Cutting the cation of triangulene into fragments: lower bounds in the Hubbard model

The neutral parent is C₂₂H₁₂, with the SMILES [CH]1C=Cc2cc3c4c(cc5cccc6cc1c2c4c65)C=C[CH]3. Its 22 carbons, numbered in that order, have one π orbital each, and the 27 bonds are 1–2–…–19, 20–21–22, 1–16, 4–17, 6–22, 7–18, 8–20, 10–19 and 14–19. The Hamiltonian is H = −t Σ hᵢⱼ + U Σ nᵢ↑nᵢ↓, where hᵢⱼ = Σσ (c†ᵢσ cⱼσ + h.c.) hops along a bond. Here t = 1 and U = 8, so energies are in units of t.

We bound E₀, the lowest energy of this finite lattice model with 21 π electrons, using interacting pieces of at most six atoms.

Bounds are rounded outwards (lower ones down, upper ones up). Gaps and percentages come from the printed numbers.

From above, the best determinant found, with Sᶻ = 3/2, gives −7.661 and a matrix-product state of bond dimension 300 gives E₀ ≤ −10.180, with a hopping energy of −17.1. For a lower bound, put xᵢ = nᵢ − 1 and qᵢ = xᵢ²/2. Since Σxᵢ = −1, the on-site terms equal 8Σqᵢ − 4, and any multiple μ(Σxᵢ + 1) can be subtracted. If H is cut into pieces, E₀ is at least the sum of their lowest eigenvalues, each taken over all electron numbers N and spins S (Anderson's bound).

Start with the bonds. Each term is shared equally among those of the 27 pieces that contain it. Here μ = −3.6, which leaves a constant of −0.4. Like pieces share a row.

piece | how many | N, S | energy ≥
−h₁₂ + 4(q₁ + q₂) + 1.8(x₁ + x₂) | 6 | 2, 0 | −0.829
−h₁,₁₆ + 4q₁ + (8/3)q₁₆ + 1.8x₁ + 1.2x₁₆ | 12 | 2, 0 | −0.953
−h₄,₁₇ + (8/3)(q₄ + q₁₇) + 1.2(x₄ + x₁₇) | 9 | 2, 0 | −1.071

So E₀ ≥ −0.4 − 6×0.829 − 12×0.953 − 9×1.071 = −26.449. The pieces' ground states disagree: ⟨q₁⟩ is 0.073 in {1, 2} but 0.094 in {1, 16} (the symmetry-averaged trial state has 0.048). Moving a little of a term to the piece where it contributes the higher energy raises the sum.

The next table tunes the shares, then adds a free-electron piece that spans the whole graph (its minimum is −Σ|one-electron levels|), and then lets overlapping pieces trade terms Sᵢ·Sⱼ, xᵢxⱼ and longer hops that cancel in the sum. Each entry has its own tuned μ.

pieces | how many | atoms in each | equal | tuned | free piece | trades | gap/hopping energy | seconds
bonds | 27 | 2 | −26.38 | −26.29 | −23.04 | −23.04 | 75% | 1.3
stars (an atom and its neighbours) | 22 | 3–4 | −15.66 | −13.69 | −13.69 | −13.53 | 20% | 3.6
connected triples | 42 | 3 | −17.69 | −16.37 | −16.37 | −16.33 | 36% | 4.6
hexagons | 6 | 6 | −13.17 | −13.13 | −13.13 | −13.13 | 17% | 11
connected sets of four | 76 | 4 | −17.10 | −13.40 | −13.40 | −13.11 | 17% | 14
bonds with all their neighbours | 27 | 4–6 | −14.96 | −12.73 | −12.73 | −12.44 | 13% | 30

For the bonds with all their neighbours, the three steps remove 47%, 0% and 6% of the equal shares' gap.

Here is a whole certificate on the bonds with all their neighbours, with the shares from the column “tuned” rounded. Here μ = −1.95, which leaves a constant of −2.05. Copies are images under the symmetries of H. A piece's slack is its mean in the symmetry-averaged trial state less its bound.

piece | copies | N, S | energy ≥ | slack
−0.32h₁₂ − 0.49h₂₃ − 0.19h₃₄ + 0.89q₁ + 3.61q₂ + 3.16q₃ + 0.27q₄ + 0.38x₁ + 0.775x₂ + 0.63x₃ + 0.13x₄ | 6 | 4, 0 | −0.405 | 0.074
−0.19h₁₂ − 0.42h₁,₁₆ − 0.28h₁₅,₁₆ − 0.24h₁₆,₁₇ + 2.84q₁ + 0.39q₂ + 0.89q₁₅ + 2.77q₁₆ + 0.45q₁₇ + 0.57x₁ + 0.2x₂ + 0.28x₁₅ + 0.62x₁₆ + 0.15x₁₇ | 6 | 4, 0 | −0.444 | 0.102
−0.18h₁,₁₆ − 0.13h₄,₁₇ − 0.19h₁₅,₁₆ − 0.3h₁₆,₁₇ − 0.14h₁₇,₁₈ + 0.53q₁ + 0.22q₄ + 0.62q₁₅ + 2.04q₁₆ + 1.84q₁₇ + 0.24q₁₈ + 0.19x₁ + 0.07x₄ + 0.22x₁₅ + 0.47x₁₆ + 0.37x₁₇ + 0.09x₁₈ | 6 | 6, 0 | −0.362 | 0.095
−0.21h₁,₁₆ − 0.16h₁₄,₁₅ − 0.37h₁₅,₁₆ − 0.19h₁₆,₁₇ + 0.58q₁ + 0.19q₁₄ + 2.49q₁₅ + 2.28q₁₆ + 0.33q₁₇ + 0.18x₁ + 0.1x₁₄ + 0.475x₁₅ + 0.48x₁₆ + 0.12x₁₇ | 6 | 4, 0 | −0.374 | 0.100
−0.14(h₄,₁₇ + h₁₆,₁₇) − 0.19(h₇,₁₈ + h₁₈,₁₉) − 0.34h₁₇,₁₈ + 0.23(q₄ + q₁₆) + 0.38(q₇ + q₁₉) + 2q₁₇ + (164/75)q₁₈ + 0.08(x₄ + x₁₆) + 0.13(x₇ + x₁₉) + 0.41x₁₇ + 0.47x₁₈ | 3 | 6, 0 | −0.403 | 0.122

So E₀ ≥ −2.05 − 6×0.405 − 6×0.444 − 6×0.362 − 6×0.374 − 3×0.403 = −12.769. The slacks of all copies add up to 2.592, which is this certificate's gap up to rounding, and 24% of that lies in the piece on {1, 2, 15, 16, 17} and its images. The best entry in the table of all the cuts gives −12.44 ≤ E₀ ≤ −10.180.